13 repelling beads joined by 20 springs

Classical beads a to m move in three dimensions. Each of the springs ab, ai, ak, bc, bj, cd, cm, de, dl, ef, eh, fg, fi, gh, gm, hi, ij, jk, kl, lm has the energy r²/2, and each of the 78 pairs of beads adds 1/r³, r being their distance. Springs can cross. Enclose the lowest energy E₀.

Bounds are rounded outwards (lower ones down, upper ones up), the best c down, and energies in other dimensions up. Unless stated otherwise, gaps come from the printed bounds.

For any w > 0, 1/r³ ≥ m(w) − wr²/2 with m = (5/2)(w/3)^(3/5), and equality at w = 3/r⁵. Giving each pair a weight w leaves Σ m(w) plus a quadratic form in the positions, with the matrix Ω = L − L(w), where L is the springs' graph Laplacian and L(w) that of the weights. So Ω ⪰ 0 proves E₀ ≥ Σ m(w).

Equal weights. The degrees are 3, 3, 3, 3, 3, 3, 3, 3, 4, 3, 3, 3, 3, and det(λ − L) = λ(λ − 2)²(λ − 3)²(λ − 4)²(λ³ − 11λ² + 34λ − 22)(λ³ − 11λ² + 34λ − 26). Its lowest nonzero root, 0.8751, must cover the eigenvalue 13w of L(w), so w = 0.06731 (rounded down) and E₀ ≥ 19.98.

Paths. There are 20, 30, 28 pairs at graph distances D = 1, 2, 3. Try w = c/D⁵. By Cauchy–Schwarz a pair's r² is at most D times the sum of r² along a shortest path, so it loads each spring there by c/D⁴, shared equally among such paths. The loads, divided by c, are
bc de gm kl: 1 + 4/16 + 6/81 = 1.3241
ai fi hi ij: 1 + (10/3)/16 + 5/81 = 1.2701
cd cm dl lm: 1 + 3/16 + 4/81 = 1.2369
ab ak bj ef eh fg gh jk: 1 + (7/3)/16 + 3/81 = 1.1829
Loads up to 1 keep Ω ⪰ 0, so c ≈ 0.7552. The unrounded c gives m ≈ 1.0927, 0.1366, 0.0405 and E₀ ≥ 27.08. Testing Ω directly allows c = 0.8365, for 28.79.

Free weights. E is convex in the Gram matrix of the beads, so its minimum in 12 dimensions is easy to find, and its unrounded distances give the best w, here rounded down.
pairs | D | r | w | m | r in 3D
ab ak bj ef eh fg gh jk | 1 | 1.362 | 0.641 | 0.9903 | 1.21–1.61
ai fi hi ij | 1 | 1.405 | 0.548 | 0.9014 | 1.30–1.60
bc de gm kl | 1 | 1.417 | 0.524 | 0.8775 | 1.32–1.58
cd cm dl lm | 1 | 1.384 | 0.591 | 0.9432 | 1.21–1.70
ac al cj df dh fm hm jl | 2 | 2.267 | 0.0501 | 0.2146 | 2.09–2.87
af ah fj hj | 2 | 2.442 | 0.0345 | 0.1715 | 2.05–3.14
aj fh | 2 | 1.460 | 0.452 | 0.8031 | 1.27
bd bm ce cg dk el gl km | 2 | 2.278 | 0.0489 | 0.2115 | 2.03–2.88
bi ei gi ik | 2 | 1.930 | 0.111 | 0.3458 | 1.81–2.44
bk eg | 2 | 1.772 | 0.171 | 0.4482 | 1.54
cl dm | 2 | 1.712 | 0.204 | 0.4982 | 1.44
ad am cf ch dj fl hl jm | 3 | 2.573 | 0.0265 | 0.1464 | 1.81–3.51
ae ag bf bh ej fk gj hk | 3 | 2.710 | 0.0205 | 0.1255 | 1.91–3.54
be bg ek gk | 3 | 2.779 | 0.018 | 0.1161 | 2.65–3.52
bl ck dg em | 3 | 2.245 | 0.0525 | 0.2207 | 2.01–2.13
ci di il im | 3 | 2.453 | 0.0337 | 0.1691 | 2.41–3.06
Ω has the diagonal 0.455, 0.685, 0.753, 0.753, 0.685, 0.455, 0.685, 0.455, 1.229, 0.455, 0.685, 0.753, 0.753, and exact elimination finds only the positive pivots 0.455, 0.401, 0.273, 0.325, 0.211, 0.114, 0.03, 0.005, 0.007, 0.004, 0.008, 0.004. So E₀ ≥ 31.98. Weights of 14 digits (0.02 s) give 32.01, and with the best of 150 descents in 3D,
32.01 ≤ E₀ ≤ 34.22.

Relative to the upper bound, the gap is 42% with equal weights, 21% with paths, 16% with the best c and 6.5% with free weights. The relaxed optimum spans 6 dimensions (numerically), with Σx² = 11.5, 8.22, 3.03, 3.03, 1.07, 1.07 along its principal axes. The trial has Σx² = 15.2, 11.6, 4.24. Of the gap, from unrounded values, 13.3% is the quadratic form Ω, and the tangents lose 86.7%, led by the rows of ab (16.3%), cd (11.9%) and ad (10.5%). The best energies found in 1D (99.79) and in 2D (39.52) obey the same bound.